Building the Kantorovich potential of six electrons on 13 sites of a square lattice

A finite lattice model has six electrons, at most one per site. The sites are A (3,0), B (5,0), C (1,1), D (3,1), E (4,1), F (5,1), G (6,1), H (0,2), J (1,2), K (2,2), L (3,2), M (4,2), P (5,2):

        A   B
    C   D E F G
  H J K L M P

The Coulomb pair energy 120/r is rounded to w = 120, 85, 60, 54, 42, 40, 38, 33, 30, 29, 27, 24, 24, 22, 20 at squared distances r² = 1, 2, 4, 5, 8, 9, 10, 13, 16, 17, 20, 25, 26, 29, 37. The mean occupations are ρ = A 0.7, B 0.4, C 0.9, D 0.5, E 0.35, F 0.3, G 0.2, H 0.8, J 0.6, K 0.45, L 0.35, M 0.25, P 0.2. A plan is a mixture of configurations (lists of occupied sites) with these means, and V is the least mean repulsion of any plan. No quantum state with these occupations has less.

The pair energies are
   B  C   D   E   F   G  H   J   K   L   M   P
A 60 54 120  85  54  38 33  42  54  60  54  42
B    29  54  85 120  85 22  27  33  42  54  60
C        60  40  30  24 85 120  85  54  38  29
D           120  60  40 38  54  85 120  85  54
E               120  60 29  38  54  85 120  85
F                   120 24  29  38  54  85 120
G                       20  24  29  38  54  85
H                          120  60  40  30  24
J                              120  60  40  30
K                                  120  60  40
L                                      120  60
M                                          120

Given any potential u on the sites, call a configuration's repulsion minus its sum of u its net energy. If c is the lowest of the 1716 net energies, averaging gives V ≥ c + Σ u_i ρ_i. Start from u = 0. The lowest configuration is ABCGHM, so V ≥ c = 60 + 54 + 38 + 33 + 54 + 29 + 85 + 22 + 54 + 24 + 85 + 38 + 20 + 54 + 30 = 680.

If every lowest configuration has at most k electrons in a set S, but ρ(S) > k, raising u on S by δ gains δ(ρ(S) − k), until a fuller configuration ties. Each step scans many sets for an S with a large gain. It lists the configurations that are lowest, then one that ties with them soonest and its present net energy.
1. S = ACDEFJ has ρ = 3.35 but gets 2 from ABCGHM. ACFGHL has 3 there, at 728, so δ = 48. Now u = (48, 0, 48, 48, 48, 48, 0, 0, 48, 0, 0, 0, 0), c = 584, V ≥ 744.8.
2. S = CDHJKL has ρ = 3.6 but gets at most 3 from ABCGHM, ACFGHL. BCDGHK has 4 there, at 749 − 48 − 48 = 653, so δ = 69. Now u = (48, 0, 117, 117, 48, 48, 0, 69, 117, 69, 69, 0, 0), c = 377, V ≥ 786.2.
3. S = ADEJKM has ρ = 2.85 but gets at most 2 from ACFGHL, BCDGHK. ACEGHK has 3 there, at 750 − 48 − 117 − 48 − 69 − 69 = 399, so δ = 22. Now u = (70, 0, 117, 139, 70, 48, 0, 69, 139, 91, 69, 22, 0), c = 333, V ≥ 804.9.
4. S = ABDEJKLM has ρ = 3.6 but gets 3 from ACEGHK, BCDGHK. ADGHJM has 4 there, at 792 − 70 − 139 − 69 − 139 − 22 = 353, so δ = 20. Now u = (90, 20, 117, 159, 90, 48, 0, 69, 159, 111, 89, 42, 0), c = 273, V ≥ 816.9.
5. S = ABCFHJKLMP has ρ = 4.95 but gets 4 from ACEGHK, ADGHJM, BCDGHK. ACFHJL has 6 there, at 859 − 90 − 117 − 48 − 69 − 159 − 89 = 287, so δ = 14/2 = 7. Now u = (97, 27, 124, 159, 90, 55, 0, 76, 166, 118, 96, 49, 7), c = 245, V ≥ 823.55.
6. S = BEFJKM has ρ = 2.35 but gets 2 from ACEGHK, ACFHJL, ADGHJM, BCDGHK. BCDHJM has 3 there, at 856 − 27 − 124 − 159 − 76 − 166 − 49 = 255, so δ = 10. Now u = (97, 37, 124, 159, 100, 65, 0, 76, 176, 128, 96, 59, 7), c = 225, V ≥ 827.05.
7. S = ACDEHJKLMP has ρ = 5.1 but gets at most 5 from ACEGHK, ACFHJL, ADGHJM, BCDGHK, BCDHJM. ACDHJP has 6 there, at 905 − 97 − 124 − 159 − 76 − 176 − 7 = 266, so δ = 41. Now u = (138, 37, 165, 200, 141, 65, 0, 117, 217, 169, 137, 100, 48), c = 20, V ≥ 831.15.
8. S = ABDEFKLM has ρ = 3.3 but gets at most 3 from ACDHJP, ACEGHK, ACFHJL, ADGHJM, BCDHJM. ABDHJM has 4 there, at 833 − 138 − 37 − 200 − 117 − 217 − 100 = 24, so δ = 4. Now u = (142, 41, 165, 204, 145, 69, 0, 117, 217, 173, 141, 104, 48), c = 8, V ≥ 832.35.
9. S = ABCDEJKL has ρ = 4.25 but gets at most 4 from ABDHJM, ACEGHK, ACFHJL, ADGHJM, BCDHJM. ACEGJL has 5 there, at 822 − 142 − 165 − 145 − 217 − 141 = 12, so δ = 4. Now u = (146, 45, 169, 208, 149, 69, 0, 117, 221, 177, 145, 104, 48), c = −8, V ≥ 833.35.
10. S = BEF has ρ = 1.05 but gets 1 from ABDHJM, ACEGHK, ACEGJL, ACFHJL, BCDHJM. ABCEHK has 2 there, at 808 − 146 − 45 − 169 − 149 − 117 − 177 = 5, so δ = 13. Now u = (146, 58, 169, 208, 162, 82, 0, 117, 221, 177, 145, 104, 48), c = −21, V ≥ 834.
11. S = DKLP has ρ = 1.5 but gets 1 from ABCEHK, ABDHJM, ABEHJL, ACEGHK, ACEGJL, ACFHJL, BCDHJM. ACEHKP has 2 there, at 799 − 146 − 169 − 162 − 117 − 177 − 48 = −20, so δ = 1. Now u = (146, 58, 169, 209, 162, 82, 0, 117, 221, 178, 146, 104, 49), c = −22, V ≥ 834.5.
12. S = ACDKLM has ρ = 3.15 but gets at most 3 from ABCEHK, ABDHJM, ABEHJL, ACEGHK, ACEGJL, ACEHKP, ACFHJL, ADFHJK, BCDHJM, BCDHKP. ABCHKM has 4 there, at 751 − 146 − 58 − 169 − 117 − 178 − 104 = −21, so δ = 1. Now u = (147, 58, 170, 210, 162, 82, 0, 117, 221, 179, 147, 105, 49), c = −25, V ≥ 834.65.

No set is short now, yet the lowest configurations still can't be mixed into ρ. Maximizing over all potentials at once, a linear program, gives u = (147, 53, 170, 211, 158, 72, −5, 118, 221, 180, 149, 101, 44), c = −18 and V ≥ 834.7. Its lowest configurations do yield a plan, which attains that bound:
probability | configuration | repulsion | sum of u
0.2 | ACEGJL | 822 | 840
0.2 | BCDHJM | 856 | 874
0.15 | ACDFHK | 880 | 898
0.1 | ACEHKP | 799 | 817
0.1 | ACFHJL | 859 | 877
0.1 | BCDHKP | 758 | 776
0.05 | ABCHKM | 751 | 769
0.05 | ABEHJL | 828 | 846
0.05 | ADFHJK | 931 | 949
Hence V = 0.2·822 + 0.2·856 + 0.15·880 + 0.1·799 + 0.1·859 + 0.1·758 + 0.05·751 + 0.05·828 + 0.05·931 = 834.7, which is 166.48 below the mean field, Σ_{i<j} w_ij ρ_i ρ_j ≈ 1001.18. Relative to that 166.48, the gap was 93% initially, 18% after step 3, 4.6% after step 6, 0.81% after step 9 and 0.030% after step 12.

An error in the potential leaves the bound valid, at this price:
change | a lowest configuration | change in c | change in Σ u_i ρ_i | loss
u_C + 5 | ABCEHK | −5 | 4.5 | 0.5
u_C − 5 | ABDHJM | 0 | −4.5 | 4.5
u_J + 5 | ABDHJM | −5 | 3 | 2
u_J − 5 | ABCEHK | 0 | −3 | 3
u_B + 5 | ABCEHK | −5 | 2 | 3
u_B − 5 | ACDFHK | 0 | −2 | 2
u_F + 5 | ACDFHK | −5 | 1.5 | 3.5
u_F − 5 | ABCEHK | 0 | −1.5 | 1.5